Replacing the long-range repulsion in a C₁₂H₁₂ hydrocarbon with one hexagon by a short-range lower bound

The molecule is C₁₂H₁₂, with the SMILES C=CC(=C)C=C1C=CC(=C)C=C1. Its 12 carbons, numbered in that order, have one π orbital each, and the 12 bonds are 1–2–3–4, 5–6–7–8–9–10, 11–12, 3–5, 6–12 and 9–11. The Hamiltonian is H = −Σ tᵢⱼhᵢⱼ + U Σ nᵢ↑nᵢ↓ + Σ Vᵢⱼ(nᵢ − 1)(nⱼ − 1), where hᵢⱼ = Σσ (c†ᵢσ cⱼσ + h.c.) hops along a bond. The hopping tᵢⱼ is 2.2 eV on 2–3, 3–5, 6–7, 6–12, 8–9 and 9–11, and 2.6 eV on the other bonds, with U = 8 eV. The geometry is idealized as flat, with bonds of 1.4 Å, regular rings, radial bonds from the rings and 120° angles in the chains; 1–2–3–5, 2–3–5–6 and 3–5–6–12 are trans. The last sum has each pair of atoms once. At r Å apart, Vᵢⱼ is the screened form U/(2√(1 + 0.6117r²)) rounded to 0.01 eV, which at the shortest distances gives 2.70 eV at 1.40 Å, 1.87 eV at 2.42 Å and 1.66 eV at 2.80 Å.

E₀ is the lowest energy of this finite Pariser–Parr–Pople model with 12 π electrons. How much of the repulsion can a short-range model keep, while staying below it as an operator?

Bounds are rounded outwards (lower ones down, upper ones up), and the uniform repulsion W is rounded down. Errors come from the printed numbers.

Up to one-body terms the repulsion is ½Σᵢⱼ Vᵢⱼnᵢnⱼ, with Vᵢᵢ = U. Some of its rows are:
atom 1: 8.00, 2.70, 1.87, 1.66, 1.31, 1.02, 0.98, 0.78, 0.68, 0.58, 0.69, 0.82
atom 2: 2.70, 8.00, 2.70, 1.87, 1.87, 1.31, 1.16, 0.89, 0.78, 0.65, 0.82, 1.02
atom 3: 1.87, 2.70, 8.00, 2.70, 2.70, 1.87, 1.66, 1.16, 0.98, 0.78, 1.02, 1.31
atom 4: 1.66, 1.87, 2.70, 8.00, 1.87, 1.66, 1.87, 1.31, 1.02, 0.82, 0.98, 1.16
atom 5: 1.31, 1.87, 2.70, 1.87, 8.00, 2.70, 1.87, 1.31, 1.16, 0.89, 1.31, 1.87
atom 6: 1.02, 1.31, 1.87, 1.66, 2.70, 8.00, 2.70, 1.87, 1.66, 1.16, 1.87, 2.70

Put xᵢ = nᵢ − 1, so that Σxᵢ = 0; all eigenvalues below are on such neutral vectors. If V − W is positive semidefinite on them, dropping ½x·(V − W)x can only lower the energy. This is Onsager's argument, and it leaves the repulsion W and a one-body potential. The simpler model's ground state, tried in the full H, also gives an upper bound. A uniform on-site W can be as large as V's least eigenvalue, 4.620 eV, whose charge pattern is (0.03, −0.07, 0.20, −0.04, −0.26, 0.50, −0.37, 0.33, −0.41, 0.11, 0.31, −0.33). With W = 4.62 eV, the dropped term's mean in H's numerical ground state is spread over V's eigenvectors as follows.

eigenvalue v | ⟨x²⟩ along it | ½(v − 4.62)⟨x²⟩
4.620 | 0.5867 | 0.000
4.734 | 0.5411 | 0.031
4.881 | 0.4697 | 0.061
5.069 | 0.5356 | 0.120
5.223 | 0.4771 | 0.144
5.661 | 0.4497 | 0.234
6.118 | 0.2245 | 0.168
6.557 | 0.1718 | 0.166
7.328 | 0.1164 | 0.158
8.414 | 0.1292 | 0.245
11.935 | 0.0480 | 0.176

A small semidefinite program then chooses, for each of three ranges, a W that is positive semidefinite on neutral vectors and makes that mean nearly least, and V − W ⪰ 0 is checked exactly after rounding. The longest-ranged W is not shown. The table has each entry where some W isn't 0.

atom or pair | V | W on-site | W up to one bond
1 | 8.00 | 5.41 | 6.03
2 | 8.00 | 4.74 | 5.55
3 | 8.00 | 4.07 | 5.51
4 | 8.00 | 5.42 | 5.76
5 | 8.00 | 5.28 | 5.15
6 | 8.00 | 4.20 | 5.09
7 | 8.00 | 4.58 | 5.23
8 | 8.00 | 5.04 | 5.59
9 | 8.00 | 4.06 | 5.12
10 | 8.00 | 6.15 | 5.73
11 | 8.00 | 4.93 | 5.69
12 | 8.00 | 4.83 | 5.57
1–2 | 2.70 | 0 | 0.64
2–3 | 2.70 | 0 | 0.48
3–4 | 2.70 | 0 | 0.52
3–5 | 2.70 | 0 | 0.43
5–6 | 2.70 | 0 | 0.21
6–7 | 2.70 | 0 | 0.35
6–12 | 2.70 | 0 | 0.32
7–8 | 2.70 | 0 | 0.41
8–9 | 2.70 | 0 | 0.37
9–10 | 2.70 | 0 | 0.26
9–11 | 2.70 | 0 | 0.35
11–12 | 2.70 | 0 | 0.60

Each interacting model's energy is certified by Barta's inequality in Lieb's cone of spin-reflection-positive states, in about 13 s. The best determinant found, which breaks spin symmetry with |n↑ − n↓| up to 0.66, gives −20.905 eV, which is 2.549 eV above the last row's upper bound. Errors are measured from that bound, as shares of this correlation energy.

W | largest eigenvalue of V − W | dropped term's mean in H's state | Σ⟨nᵢ↑nᵢ↓⟩ in the simpler model | E₀ ≥ | E₀ ≤ | lower bound's error
none (Hartree) | 11.94 | 10.165 | 3.00 | −36.705 | −20.230 | 520%
uniform on-site | 7.32 | 1.503 | 2.05 | −25.075 | −23.321 | 64%
on-site | 7.10 | 1.089 | 1.99 | −24.627 | −23.360 | 46%
up to one bond | 5.56 | 0.613 | 1.95 | −24.101 | −23.418 | 25%
up to two bonds | 3.63 | 0.263 | 1.90 | −23.724 | −23.448 | 11%
all of V | 0.00 | 0.000 | 1.87 | −23.455 | −23.454 | –

Cutting V off in the fluctuations x, while keeping the one-body potential, isn't safe. Taking U alone or U and the bonds' Vᵢⱼ as W leaves least eigenvalues of −3.38 and −4.27 eV in V − W, and gives energies of about −19.215 and −23.334 eV, both above E₀.